A stack of four layers of electrons

Fermions with the Coulomb interaction fill parallel planes, each with density 1/(πr_s²) and a neutralizing background in that plane, with no tunnelling. In Hartree units, we bound the ground-state energy per particle, ε, for d = 15, 50 and 80.

Layer | Height z | Charge | r_s | Flavours | Principal masses
1 | 0 | −1 | 80 | 2 | 1
2 | d | −1 | 40 | 1 | 5
3 | 3d | −1 | 60 | 1 | 0.5, 1
4 | 4d | −1 | 30 | 2 | 2

Bounds on ε are rounded outwards (lower ones down, upper ones up). Gaps and the trial's gain come from the printed numbers.

A layer with ν flavours has kinetic energy at least t = 1/(ν m r_s²), and its Fermi sea has the exchange energy −8/(3π√ν r_s), with m the masses' geometric mean and exchange reduced by the ellipse. From above, each layer is independently a sea, a polarized sea or a crystal (a polarized determinant of Gaussians on a triangular lattice). Let x be its share of the particles.

Layer | Share x | t | Exchange | Best state | Kinetic | Potential
1 | 9/125 | 0.0000781 | −0.00750 | crystal | 0.000704 | −0.01325
2 | 36/125 | 0.000125 | −0.0212 | crystal | 0.000778 | −0.02682
3 | 16/125 | 0.000393 | −0.0140 | crystal | 0.00137 | −0.01735
4 | 64/125 | 0.000278 | −0.0200 | crystal | 0.00212 | −0.03502
So Σxt = 0.00023 and ε ≤ −0.0272.

From below (Onsager, Lieb–Narnhofer), smear each charge of layer i, and its background, over a ball of radius Rᵢ, and let zᵢⱼ be the layers' distances. By Newton's theorem that can only lower repulsion. The smeared energy is positive, once the self-energies 3x/(5R) are added. A sheet's potential is −2πn|z|, so unsmearing the backgrounds costs xᵢ⟨|zᵢⱼ + h − h′| − zᵢⱼ⟩/r_s,j² for each ordered pair of layers, h and h′ being heights in their balls. Within a layer that's 18xR/(35r_s²). For hollow shells 3/5 and 18/35 become 1/2 and 2/3.

d = 15 | 1 | 2 | 3 | 4
R | 40 | 36 | 30 | 29
R/r_s | 0.50 | 0.90 | 0.50 | 0.97
self-energy | 0.00108 | 0.00480 | 0.00256 | 0.01059
own background | 0.00023 | 0.00333 | 0.00055 | 0.00848
The overlap 3–4 (30 + 29 > 15) costs 0.00129, 1–2 (40 + 36 > 15) costs 0.00072, 2–3 (36 + 30 > 30) costs 0.00021 and 2–4 (36 + 29 > 45) costs 0.00006. The remaining overlaps 1–3 and 1–4 together cost less than 0.00001. So ε ≥ 0.00023 − 0.01903 − 0.01259 − 0.00229, which certifies −0.0337.

d = 50 | 1 | 2 | 3 | 4
R | 58 | 42 | 51 | 32
R/r_s | 0.73 | 1.1 | 0.85 | 1.1
self-energy | 0.00074 | 0.00411 | 0.00151 | 0.00960
own background | 0.00034 | 0.00389 | 0.00093 | 0.00936
The overlap 1–2 (58 + 42 > 50) costs 0.00012 and 3–4 (51 + 32 > 50) costs 0.00012. So ε ≥ 0.00023 − 0.01596 − 0.01452 − 0.00024, which certifies −0.0305.

d = 80 | 1 | 2 | 3 | 4
R | 75 | 43 | 64 | 32
R/r_s | 0.94 | 1.1 | 1.1 | 1.1
self-energy | 0.00058 | 0.00402 | 0.00120 | 0.00960
own background | 0.00043 | 0.00398 | 0.00117 | 0.00936
The overlap 1–2 (75 + 43 > 80) costs 0.00002. The remaining overlap 3–4 costs less than 0.00001. So ε ≥ 0.00023 − 0.01540 − 0.01494 − 0.00003, which certifies −0.0302.

ε ≥ | d = 15 | d = 50 | d = 80
equal shells | −0.0354 (R = 25) | −0.0324 (R = 30) | −0.0324 (R = 31)
unequal shells | −0.0352 | −0.0317 | −0.0314
unequal balls | −0.0337 | −0.0305 | −0.0302
best gap/0.0274, the trial's gain over Σxt | 24% | 12% | 11%